Two qubits with XY exchange, and two modes with transverse coupling

With Pauli matrices X, Y, Z and untruncated oscillators a and b, in units of a's quantum,
H = 0.5(X₁X₂ + Y₁Y₂) + a†a + 1.5b†b + 0.4(X₁ + X₂)(a + a†) + 0.5X₂(b + b†).
Bound the ground energy E from below, by sums of squares and by constraints on the ground state's moments.

Bounds are rounded outwards (lower ones down, upper ones up). Gaps and percentages come from the printed numbers, unless stated otherwise.

H is real and commutes with X₁X₂ and Y₁Y₂(−1)^(a†a + b†b). A Ritz state with up to 6 quanta gives E ≤ −1.10270911, which is S ≈ 0.103 below the uncoupled level at −1.000. Dropping the squares A†A with A = 0.4(X₁ + X₂) + a and 1.5A†A with A = (1/3)X₂ + b leaves −73/150 + 0.18X₁X₂ + 0.5Y₁Y₂, so E ≥ −1.1667, a gap of 0.62 S.

Any other squares A†A may be dropped too, if what remains acts on the qubits alone. Letting A combine a, a†, b, b† and qubit operators of the same symmetry gives −1.1060, closing 95% of that gap. Further terms in A, the best pair first, with the runners-up in brackets:
Y₁Y₂b and Y₁Y₂b†: −1.10282, 99.8% closed (in their place, the pair with Z₁Z₂b would reach about −1.10282 and that with X₁X₂a −1.10598).

Pruned and rounded, such a certificate is H = R + Σ Qᵢⱼvᵢ†vⱼ, with Q positive semidefinite and given by its lower triangle:
v = (X₁, X₂, iY₁Z₂, a, b, b†, Y₁Y₂b, Y₁Y₂b†),
Q = [0.201; 0.158, 0.403; −0.046, 0.214, 0.297; 0.4, 0.4, 0, 1; 0.009, 0.2, 0.037, 0, 0.732; −0.009, 0.038, 0.048, 0, −0.002, 0.01; 0.009, −0.049, −0.214, 0, 0.01, −0.002, 0.748; 0.009, −0.038, −0.048, 0, 0.002, −0.01, 0.002, 0.01].
Expanding reproduces H's terms with oscillators, for example:
X₁a: 0.4
X₂a: 0.4
X₂b: 0.2 + 0.038 + 0.214 + 0.048 = 0.5
a†a: 1
b†b: 0.732 + 0.01 + 0.748 + 0.01 = 1.5
X₁b: 0.009 − 0.009 = 0
iY₁Z₂b: −0.049 + 0.038 − 0.037 + 0.048 = 0
iZ₁Y₂b: 0.009 − 0.009 = 0
b²: −0.002 + 0.002 = 0
Y₁Y₂b²: 0.002 − 0.002 = 0
What remains is R = −0.921 + 0.184X₁X₂ + 0.092(Y₁Y₂ − Z₁Z₂), whose lowest eigenvalue gives E ≥ −1.105. This short version closes 96% of the first gap.

Allowing every A that is linear in the oscillators is the same as minimizing ⟨H⟩ over moments of degree 2 with all ⟨A†A⟩ ≥ 0, and gives −1.10282. An eigenstate also has ⟨[H, O]⟩ = 0, which that optimum violates. Of the most violated cases, these four gain most, with shares from unrounded bounds:
[H, X₁b] = −0.5X₁X₂ − 1.5X₁b − iZ₁Y₂b has the mean −0.0011. Imposed alone, it closes under 1% of what is left.
[H, X₂b] = −0.5 − 1.5X₂b − iY₁Z₂b has the mean 0.0011. Imposed alone, it closes under 1% of what is left.
[H, iY₁Z₂b] = 0.5Y₁Y₂ − X₂b − 1.5iY₁Z₂b + 0.8(Y₁Y₂ab + Y₁Y₂a†b − Z₁Z₂ab − Z₁Z₂a†b) + Y₁Y₂b² + Y₁Y₂b†b has the mean −0.0011. Imposed alone, it closes under 1% of what is left.
[H, iZ₁Y₂b] = −0.5Z₁Z₂ − X₁b − 1.5iZ₁Y₂b + 0.8(Y₁Y₂ab + Y₁Y₂a†b − Z₁Z₂ab − Z₁Z₂a†b) − Z₁Z₂b² − Z₁Z₂b†b has the mean 0.0011. Imposed alone, it closes under 1% of what is left.
A ground state has ⟨O†[H, O]⟩ ≥ 0 as well, since O cannot lower its energy. The cases that limit the fourth moments are
O = a²: ⟨0.8(X₁a†²a + X₂a†²a) + 2a†²a²⟩ ≤ 0.
O = ab: ⟨0.5X₂a†b†a + 0.4(X₁a†b†b + X₂a†b†b) + 2.5a†b†ab⟩ ≤ 0.
O = b²: ⟨X₂b†²b + 3b†²b²⟩ ≤ 0.

In the table O runs over the products whose commutator fits the degree, and ⟨Oᵢ†[H, Oⱼ]⟩ is a positive matrix.
constraints | moments | lower bound | gap/S | time
degree 2: squares | 35 | −1.10282 | 0.0011 | 20 ms
and [H, O] | 35 | −1.102791 | 8.0e-4 | 20 ms
and O†[H, O] | 35 | −1.102791 | 8.0e-4 | 50 ms
degree 4: squares alone | 151 | −1.10282 | 0.0011 | 0.1 s
and O†[H, O] for O = a², ab, b² | 151 | −1.10270919 | 7.8e-7 | 0.1 s
and [H, O] | 151 | −1.10270918 | 6.8e-7 | 0.2 s
and O†[H, O] | 151 | −1.10270915* | 3.9e-7 | 0.3 s
*Proved, but the solver was too inaccurate to tell whether these constraints give more.
Squares of degree 4 alone gain nothing, as their quartic terms cannot cancel. The solver's residuals are bounded with the ground state's ‖aᵏψ‖ ≤ 0.8ᵏ and ‖bᵏψ‖ ≤ (1/3)ᵏ, which follow from taking those powers for O. Maximizing ⟨H⟩ under the last row's constraints gives E ≤ −1.1027090 with no trial state.

With ⟨H⟩ held below the Ritz bound, the sixth row encloses these moments of the equal mixture of ground states:
moment | first row's optimum (uncertified) | proved
⟨X₁X₂⟩ | −1.000 | [−1.0000, −0.9999]
⟨Y₁Y₂⟩ | −0.919 | [−0.9191, −0.9190]
⟨X₁a⟩ | within 1e-4 of 0 | [−0.0001, 0.0001]
⟨X₂a⟩ | within 1e-4 of 0 | [−0.0001, 0.0001]
⟨X₂b⟩ | −0.212 | [−0.2110, −0.2109]
⟨a²⟩ | within 1e-4 of 0 | [−0.0001, 0.0001]
⟨a†a⟩ | within 1e-4 of 0 | [−0.0001, 0.0001]
⟨b†b⟩ | 0.045 | [0.0451, 0.0452]